Beyond T2 with three-electron density matrices: HPN⁻ with P–N at 2.2 Å, (6e, 6o)

The model geometry is Cs, with these bond lengths in Å: P–N 1.54; P–H 1.61. Angle: H–P–N 113°. From there P–N is set to 2.2 Å, the pieces moving rigidly. H is the Coulomb Hamiltonian of 6 electrons in the 6 natural orbitals of a ¹A′ CASSCF/cc-pVDZ solution, with 9 inner orbitals (8 a′, 1 a″) kept full. This finite model is defined by its integrals in double precision, and its lower bounds say nothing about the continuum.

Orbitals (Cs labels; main atomic weights):
1 (a′): σ(P–H); H 1s 54%, P 3p 44%
2 (a′): σ(P–N); P 3p 51%, N 2p 45%
3 (a″): π(P–N); P 3p 62%, N 2p 37%
4 (a″): π*(P–N); N 2p 61%, P 3p 38%
5 (a′): σ*(P–N); N 2p 53%, P 3p 36%
6 (a′): σ*(P–H); P 3p 50%, H 1s 42%

The determinant Φ with occupations |222000⟩ lies at −395.5123 hartree. E is H's lowest singlet eigenvalue, in millihartree (mEh) from there, and −E will be called the correlation energy. How much of the gap that the two-electron conditions leave do the four three-electron conditions close, and which of them matter?

Energy bounds are rounded outwards (lower ones down, upper ones up). The gaps and percentages that follow come from the printed numbers, except the last sentence's shares, which are rounded to add up to 100%.

⟨H⟩ is linear in the one- and two-electron density matrices (the moments), so its minimum under conditions that every state obeys is a lower bound, here certified in interval arithmetic. The minimizing moments are called the optimum. With annihilators a, occupations n = a†a and their total N, ⟨B†B⟩ ≥ 0 for any linear combination B of monomials aa (D), a†a† (Q) or a†a (G). For aaa (T1) or a†aa (T2), the three-electron terms cancel in ⟨B†B + BB†⟩ ≥ 0. The moments are spin-invariant, and obey the sum rules ⟨X(N − 6)⟩ = ⟨XS_z⟩ = 0 for X = 1 or a†a.

Full CI (95 ¹A′ functions) gives a state Ψ with the leading weights |222000⟩ 0.782, |220200⟩ 0.111, |211110⟩ 0.042, |202020⟩ 0.027, |022002⟩ 0.012, |200220⟩ 0.011. Ψ proves E ≤ −147.9587 and is numerically exact, so a lower bound's gap to that is its own slack. With two-electron moments alone:
conditions | E ≥ | gap | gap over −E | seconds
DQG | −158.49 | 10.5313 | 7.1% | 0.2
DQG+T1 | −153.56 | 5.6013 | 3.8% | 0.3
DQG+T1+T2 | −150.25 | 2.2913 | 1.5% | 1.3

T1 and T2 each ask only that a sum of two squares be positive. With three-electron moments as further unknowns, each square can be held positive alone: ⟨B†B⟩ ≥ 0 for B of type aaa (D3) and a†a†a† (Q3), which add up to T1, and a†aa (E3) and a†a†a (F3), which add up to T2. The sum rules, now also with X = a†a†aa, tie the 20 electron triples to the 15 pairs. The unknowns grow from 204 to 1,579, and the new conditions are matrices of these sizes, by spatial symmetry.
operators | a′ | a″
D3, Q3, spin 1/2 | 36 | 34
D3, Q3, spin 3/2 | 8 | 12
E3, F3, spin 1/2 | 112 | 104
E3, F3, spin 3/2 | 44 | 46

Each line below adds some of them to DQG+T1+T2. An eigenvalue is the least value of a condition's mean square over B with coefficients of norm 1, and the last column has those below −10⁻⁵ of the conditions left out, at the optimum found. That optimum is uncertified. Its three-electron moments do not enter ⟨H⟩ and need not be unique, so one violated inequality can sometimes be mended at no cost, even where the whole condition cannot.
added | E ≥ | gap over −E | share of the DQG+T1+T2 gap closed | seconds | eigenvalues
D3 and Q3 | −150.24 | 1.5% | 0.4% | 6.9 | E3 −0.015, F3 −0.016
E3 | −148.0023 | 0.029% | 98% | 10 | D3 −0.00003, Q3 −0.00075, F3 −0.0012
F3 | −148.0124 | 0.036% | 98% | 9.6 | D3 −0.00090, Q3 −0.00003, E3 −0.0010
E3 and F3 | −147.9740 | 0.010% | 99.3% | 11 | D3 −0.00001
all four | −147.9713 | 0.0085% | 99.5% | 14 | –

With D3 and Q3, the optimum violates F3, for example on orbitals 2 [σ(P–N)], 3 [π(P–N)], 4 [π*(P–N)] and 5 [σ*(P–N)]. Take B₁ = a†₄↑a†₅↑a₂↓, B₂ = a†₃↑a†₅↑a₅↓ and B₃ = a†₃↑a†₄↑a₃↓.
rounded mean of | Ψ | optimum
B₁†B₁ = n₂↓(1−n₄↑)(1−n₅↑) = n₂↓ − n₂↓n₄↑ − n₂↓n₅↑ + n₂↓n₄↑n₅↑ | 0.7958 | 0.7921
B₂†B₂ = (1−n₃↑)(1−n₅↑)n₅↓ | 0.0161 | 0.0167
B₃†B₃ = (1−n₃↑)n₃↓(1−n₄↑) | 0.0059 | 0.0066
B₁†B₂ = (1−n₅↑)a†₂↓a†₃↑a₅↓a₄↑ | 0.1045 | 0.1097
B₁†B₃ = (1−n₄↑)a†₂↓a†₃↑a₅↑a₃↓ | 0.0013 | 0.0015
B₂†B₃ = (1−n₃↑)a†₄↑a†₅↓a₅↑a₃↓ | −0.0033 | −0.0036
For B = B₁ − 7B₂ − 4B₃, the last column gives ⟨B†B⟩ = 0.7921 + 49×0.0167 + 16×0.0066 − 14×0.1097 − 8×0.0015 − 56×0.0036 = −0.0334, against 0.0209 in Ψ. T2 lets this pass, because the optimum's ⟨BB†⟩ is about 0.79, which makes up for it. Imposing this 3×3 block alone gains next to nothing.

With F3, the optimum violates E3, for example on orbitals 1 [σ(P–H)], 2 [σ(P–N)], 3 [π(P–N)], 5 [σ*(P–N)] and 6 [σ*(P–H)]. Take B₁ = a†₃↓a₁↓a₁↑, B₂ = a†₃↓a₂↓a₂↑, B₃ = a†₃↓a₅↓a₅↑ and B₄ = a†₃↓a₆↓a₆↑.
rounded mean of | Ψ | optimum
B₁†B₁ = n₁↑n₁↓(1−n₃↓) = n₁↑n₁↓ − n₁↑n₁↓n₃↓ | 0.148574 | 0.148515
B₂†B₂ = n₂↑n₂↓(1−n₃↓) | 0.115030 | 0.114872
B₃†B₃ = (1−n₃↓)n₅↑n₅↓ | 0.012135 | 0.012228
B₄†B₄ = (1−n₃↓)n₆↑n₆↓ | 0.002511 | 0.002491
B₁†B₂ = (1−n₃↓)a†₁↑a†₁↓a₂↓a₂↑ | 0.000238 | 0.000353
B₁†B₃ = (1−n₃↓)a†₁↑a†₁↓a₅↓a₅↑ | −0.000885 | −0.000890
B₁†B₄ = (1−n₃↓)a†₁↑a†₁↓a₆↓a₆↑ | −0.018846 | −0.018775
B₂†B₃ = (1−n₃↓)a†₂↑a†₂↓a₅↓a₅↑ | −0.035985 | −0.036074
B₂†B₄ = (1−n₃↓)a†₂↑a†₂↓a₆↓a₆↑ | −0.000954 | −0.001814
B₃†B₄ = (1−n₃↓)a†₅↑a†₅↓a₆↓a₆↑ | 0.000471 | 0.000309
For B = B₁ + B₂ + 3B₃ + 8B₄, the last column gives ⟨B†B⟩ = 0.148515 + 0.114872 + 9×0.012228 + 64×0.002491 + 2×0.000353 − 6×0.000890 − 16×0.018775 − 6×0.036074 − 16×0.001814 + 48×0.000309 = −0.002807, against 0.018587 in Ψ. T2 lets this pass, because the optimum's ⟨BB†⟩ is about 58, which makes up for it. Imposing this 4×4 block alone gains next to nothing.

The optima can be compared with Ψ. In this selection, n with no arrow counts both spins, and S is an orbital's spin.
rounded mean of | Ψ | all four | DQG+T1+T2 | DQG
n₁ | 1.963 | 1.963 | 1.962 | 1.959
n₂ | 1.871 | 1.871 | 1.855 | 1.845
n₃ | 1.696 | 1.696 | 1.704 | 1.692
n₄ | 0.305 | 0.305 | 0.296 | 0.312
n₅ | 0.129 | 0.129 | 0.146 | 0.153
n₆ | 0.036 | 0.036 | 0.036 | 0.040
a†₄↑a†₄↓a₃↓a₃↑ | −0.317 | −0.317 | −0.306 | −0.322
a†₅↑a†₅↓a₂↓a₂↑ | −0.183 | −0.183 | −0.193 | −0.207
a†₆↑a†₆↓a₁↓a₁↑ | −0.123 | −0.123 | −0.123 | −0.126
S₂·S₃ | −0.026 | −0.026 | −0.027 | −0.029
S₄·S₅ | −0.026 | −0.026 | −0.026 | −0.030

So −147.9713 ≤ E ≤ −147.9587. The three-electron conditions divide the gap by about 2.2913/0.0126 = 182, for 11 times the run time. What is left is the sum of the certificate's squares in Ψ. In the one found, before rounding, F3 holds 52%, E3 holds 33%, D3 holds 13% and the others 2%.